Which solvable potential comes closest to a donor with a Gaussian central cell?

In the continuum in three dimensions, H = −½∇² + V(r) in atomic units, with V(r) = −1/r − 8e^(−0.25r²). With n radial nodes, bound the levels (n = 0, ℓ = 0), (n = 0, ℓ = 1), (n = 0, ℓ = 2) and (n = 2, ℓ = 0) by pointwise comparison with solvable potentials. Errors, in brackets, are relative to the binding energy.

Bounds are rounded outwards (lower ones down, upper ones up). Errors and the gap come from the printed numbers.

Let U be V plus the centrifugal term. If U − W ≥ c everywhere, min–max puts each level above c plus W's level, and U − W ≤ c puts it below. Each c is proved in interval arithmetic, for rounded parameters. Only some of the forms tried are listed. On each side the last is the best, leaving aside any that barely improves on a simpler one. Errors are measured from the middle of the node count's interval.

For n = 0, ℓ = 0, U = −1/r − 8e^(−0.25r²), and a validated node count gives −6.916 < E < −6.915.
- The Coulomb form, W = ½[s(s − 1)/r² − b/r], has the level ½[−b²/(2n + 2s)²]. With s = 1 and b = 3.46: W = −1.73/r and U − W ≥ −6.097, tightest at r ≈ 0.58. Adding ½[−(3.46/2)²] ≈ −1.496 gives E ≥ −7.60 (9.9%).
- The Pöschl–Teller form, W = ½[α²s(s − 1)/sinh²(αr) − α²b(b + 1) sech²(αr)], has the level ½[−α²(b − s − 2n)²] if b > s + 2n. With α = 1.2, s = 0.77 and b = 2.32: W = −0.127512/sinh²(1.2r) − 5.545728 sech²(1.2r) and U − W ≥ −5.514, tightest at r ≈ 0.19 and 0.90. Adding ½[−(1.2·1.55)²] ≈ −1.730 gives E ≥ −7.25 (4.8%).
- From below, the search found no gain from moving s away from 1 in the Coulomb form.
- The oscillator form, W = ½[s(s − 1)/r² + b²r²], has the level ½[b(4n + 2s + 1)]. With s = 1 and b = 2.32: W = 2.6912r² and U − W ≤ −9.789, tightest at r ≈ 0.80. Adding ½[2.32·3] ≈ 3.480 gives E ≤ −6.30 (8.9%).
- Pöschl–Teller, with α = 0.61, s = 1 and b = 6.9: W = −10.1415855 sech²(0.61r) and U − W ≤ 0, tightest at r ≈ 0.76 and ∞. Adding ½[−(0.61·5.9)²] ≈ −6.476 gives E ≤ −6.47 (6.4%).
- The trigonometric Rosen–Morse form, W = ½[s(s − 1)α²/sin²(αr) − bα cot(αr)], has the level ½[−b²/(2n + 2s)² + α²(n + s)²] inside a wall at π/α. With α = 1.7, s = 1.09 and b = 2.68: W = 0.1417545/sin²(1.7r) − 2.278 cot(1.7r) and U − W ≤ −7.668, tightest at r ≈ 0.27 and 1.0. Adding ½[1.853² − (2.68/2.18)²] ≈ 0.961 gives E ≤ −6.70 (3.1%).
- From above, the search found no gain from moving s away from 1 in the oscillator form.
The gap is 8.0%. This is how far the two best curves lie from U:
r | 0.17 | 0.37 | 0.67 | 1.1 | 1.5
probability inside r | 2% | 15% | 50% | 87% | 98%
Pöschl–Teller, below | 0.032 | 0.268 | 0.114 | 0.115 | 0.878
trigonometric Rosen–Morse, above | 0.240 | 0.044 | 0.097 | 0.011 | 1.403

For n = 0, ℓ = 1, U = −1/r − 8e^(−0.25r²) + 1/r², and a validated node count gives −4.5651 < E < −4.5650.
- Coulomb, with s = 2 and b = 8.11: W = 1/r² − 4.055/r and U − W ≥ −3.176, tightest at r ≈ 0.99. Adding ½[−(8.11/4)²] ≈ −2.055 gives E ≥ −5.24 (15%).
- Pöschl–Teller, with α = 0.55, s = 1.84 and b = 7.21: W = 0.233772/sinh²(0.55r) − 8.953107625 sech²(0.55r) and U − W ≥ −0.2278, tightest at r ≈ 0.56 and 1.3. Adding ½[−(0.55·5.37)²] ≈ −4.3616 gives E ≥ −4.590 (0.55%).
- Oscillator, with s = 2 and b = 1.88: W = 1/r² + 1.7672r² and U − W ≤ −8.954, tightest at r ≈ 1.1. Adding ½[1.88·5] ≈ 4.700 gives E ≤ −4.25 (6.9%).
- Trigonometric Rosen–Morse, with α = 0.96, s = 2.5 and b = 8.11: W = 1.728/sin²(0.96r) − 3.8928 cot(0.96r) and U − W ≤ −6.024, tightest at r ≈ 0.64 and 1.5. Adding ½[2.4² − (8.11/5)²] ≈ 1.565 gives E ≤ −4.45 (2.5%).
- Pöschl–Teller, with α = 0.55, s = 2 and b = 7.58: W = 0.3025/sinh²(0.55r) − 9.8367555 sech²(0.55r) and U − W ≤ 0.2378, tightest at r ≈ 1.0 and 2.9. Adding ½[−(0.55·5.58)²] ≈ −4.7094 gives E ≤ −4.471 (2.1%).

For n = 0, ℓ = 2, U = −1/r − 8e^(−0.25r²) + 3/r², and a validated node count gives −2.8069 < E < −2.8068.
- Coulomb, with s = 3 and b = 13.7: W = 3/r² − 6.85/r and U − W ≥ −0.744, tightest at r ≈ 1.3. Adding ½[−(13.7/6)²] ≈ −2.607 gives E ≥ −3.36 (20%).
- Pöschl–Teller, with α = 0.56, s = 2.92 and b = 7.11: W = 0.87908352/sinh²(0.56r) − 9.04141728 sech²(0.56r) and U − W ≥ −0.0932, tightest at r ≈ 1.5. Adding ½[−(0.56·4.19)²] ≈ −2.7528 gives E ≥ −2.846 (1.4%).
- Kratzer, with s = 5.43 and b = 42.3: W = 12.02745/r² − 21.15/r and U − W ≤ 4.949, tightest at r ≈ 1.1 and 2.5. Adding ½[−(42.3/10.86)²] ≈ −7.586 gives E ≤ −2.63 (6.3%).
- Trigonometric Rosen–Morse, with α = 0.61, s = 4.01 and b = 18: W = 2.245642105/sin²(0.61r) − 5.49 cot(0.61r) and U − W ≤ −3.2118, tightest at r ≈ 0.92 and 1.8. Adding ½[2.4461² − (18/8.02)²] ≈ 0.4731 gives E ≤ −2.738 (2.5%).
- Pöschl–Teller, with α = 0.53, s = 3 and b = 7.87: W = 0.8427/sinh²(0.53r) − 9.804379105 sech²(0.53r) and U − W ≤ 0.5509, tightest at r ≈ 1.2. Adding ½[−(0.53·4.87)²] ≈ −3.3310 gives E ≤ −2.780 (0.96%).

For n = 2, ℓ = 0, U = −1/r − 8e^(−0.25r²), and a validated node count gives −1.042 < E < −1.041.
- Pöschl–Teller, with α = 0.6, s = 0.77 and b = 7.24: W = −0.031878/sinh²(0.6r) − 10.738368 sech²(0.6r) and U − W ≥ −0.161, tightest at r ≈ 0.18, 2.1 and 6.3. Adding ½[−(0.6·2.47)²] ≈ −1.098 gives E ≥ −1.26 (21%).
- Kratzer, with s = 2.9 and b = 22.7: W = 2.755/r² − 11.35/r and U − W ≤ 2.362, tightest at r ≈ 0.57 and 3.4. Adding ½[−(22.7/9.8)²] ≈ −2.683 gives E ≤ −0.32 (69%).
- Trigonometric Rosen–Morse, with α = 0.52, s = 1.99 and b = 12.2: W = 0.26635752/sin²(0.52r) − 3.172 cot(0.52r) and U − W ≤ −1.386, tightest at r ≈ 0.40 and 2.8. Adding ½[2.0748² − (12.2/7.98)²] ≈ 0.984 gives E ≤ −0.40 (62%).
- Pöschl–Teller, with α = 0.55, s = 1 and b = 7.6: W = −9.8857 sech²(0.55r) and U − W ≤ 0.181, tightest at r ≈ 1.0 and 3.0. Adding ½[−(0.55·2.6)²] ≈ −1.022 gives E ≤ −0.84 (19%).

By these comparisons, the step from (n = 0, ℓ = 2) up to (n = 2, ℓ = 0) is between 1.52 and 2.01, which proves their order.